The magnetization curve of the spin-(1, ½, ½, 1) Heisenberg chain of linked three-pointed stars

Each cell n ∈ ℤ has spins aₙ, bₙ, cₙ and dₙ of lengths 1, ½, ½ and 1 (ħ = 1), and

H = H₀ − h Sᶻ_total, with H₀ = Σₙ [aₙ·bₙ + bₙ·cₙ + bₙ·dₙ + 1.5 dₙ·aₙ₊₁].

Bound M, the ground state's Sᶻ per cell, for h ≥ 0.

Bounds on energies, M and h are rounded outwards (lower ones down, upper ones up). Widths come from the printed bounds.

Let e(h) be the ground-state energy per cell. At h = 2.4, the translates of

K = 0.5 a₁·b₁ + 0.5 a₂·b₂ + b₁·c₁ + b₁·d₁ + 1.5 d₁·a₂ − 0.25 aᶻ₁ − 2.15 aᶻ₂ − 2 bᶻ₁ − 0.4 bᶻ₂ − 2.4 cᶻ₁ − 2.4 dᶻ₁

add up to H. The lowest sectors of K begin at −5.931 for total Sᶻ = ½ (48 states), −6.097 for 3/2 (35), −6.1532 for 5/2 (18) and −5.816 for 7/2 (6). So e(2.4) ≥ −6.154.

Below, L ≤ e comes in the same way from clusters of up to nine spins, with optimized weights. These are separate certificates, which are not printed, and L(2.4) = −6.079 improves on the bound from K. A matrix-product state with ⟨H₀⟩ ≤ ε and magnetization m (both rounded safely) gives e ≤ U = ε − hm, rounded up. Reversing all spins shows that M ≥ 0 for h > 0. A ground state at h is a trial state at h′, so (h′ − h)M ≤ U(h) − L(h′), and the best h′ on each side gives the last column. A cluster certificate proves M = 3 for h > 4.138.

h | ε | m | U | L | proved M
0 | −4.2012 | 0 | −4.2012 | −4.239 | within ±0.20
0.4 | −4.1193 | 0.2369 | −4.214 | −4.278 | 0 to 0.62
0.8 | −3.9237 | 0.5871 | −4.3933 | −4.461 | 0.28 to 0.86
1.2 | −3.7328 | 0.778 | −4.6664 | −4.737 | 0.51 to 1.05
1.6 | −3.4209 | 1 | −5.0209 | −5.084 | 0.70 to 1.28
2 | −2.9648 | 1.2509 | −5.4666 | −5.532 | 0.95 to 1.54
2.4 | −2.3369 | 1.5362 | −6.0237 | −6.079 | 1.22 to 1.81
2.8 | −1.5915 | 1.8227 | −6.695 | −6.747 | 1.54 to 2.04
3.2 | −1.079 | 2 | −7.479 | −7.508 | 1.83 to 2.18
3.6 | −0.2024 | 2.2535 | −8.315 | −8.35 | 2.01 to 2.49
4 | 1.2191 | 2.6258 | −9.2841 | −9.309 | 2.33 to 2.92
4.4 | 2.75 | 3 | −10.45 | −10.45 | 3

The trial magnetization rises at every step of this grid until it saturates.

At h = 2, the rows 1.6 and 2.4 give (−5.084 + 5.4666)/0.4 ≤ M ≤ (−5.4666 + 6.079)/0.4. That interval depends on the cluster (a run of sites in the order a₁, b₁, c₁, d₁, a₂, …) as follows. The row a₁…b₂ beats the −6.154 of K on the same cluster, because K has simple weights in place of the optimal ones.

best of up to three clusters of each length, by the sum of both L | L(1.6) | L(2.4) | M(2) | width, as a part of saturation | time
b₁…b₂ | −5.241 | −6.27 | 0.56 to 2.01 | 48% | 0.06 s
a₁…b₂ | −5.155 | −6.13 | 0.77 to 1.66 | 30% | 0.3 s
c₁…a₃ | −5.13 | −6.133 | 0.84 to 1.67 | 28% | 0.2 s
a₁…d₂ | −5.11 | −6.108 | 0.89 to 1.61 | 24% | 0.5 s
first table (up to 9 spins) | −5.084 | −6.079 | 0.95 to 1.54 | 20% | 2 s

The rounded table can't prove an exactly flat plateau, but it limits how wide one can be. A state of magnetization M has ⟨H₀⟩ ≥ L + hM for every row of the first table. To be a ground state it must lie at or below every trial energy, which is possible only between the fields listed here for chosen values of M.

M | ⟨H₀⟩ ≥ | lowest h | highest h
0 | −4.239 | 0 | (−4.1193 + 4.239)/0.2369 ≤ 0.51
1 | −3.484 | (−3.484 + 3.7328)/(1 − 0.778) ≥ 1.12 | (−2.9648 + 3.484)/(1.2509 − 1) ≤ 2.07
2 | −1.108 | (−1.108 + 1.5915)/(2 − 1.8227) ≥ 2.72 | (−0.2024 + 1.108)/(2.2535 − 2) ≤ 3.58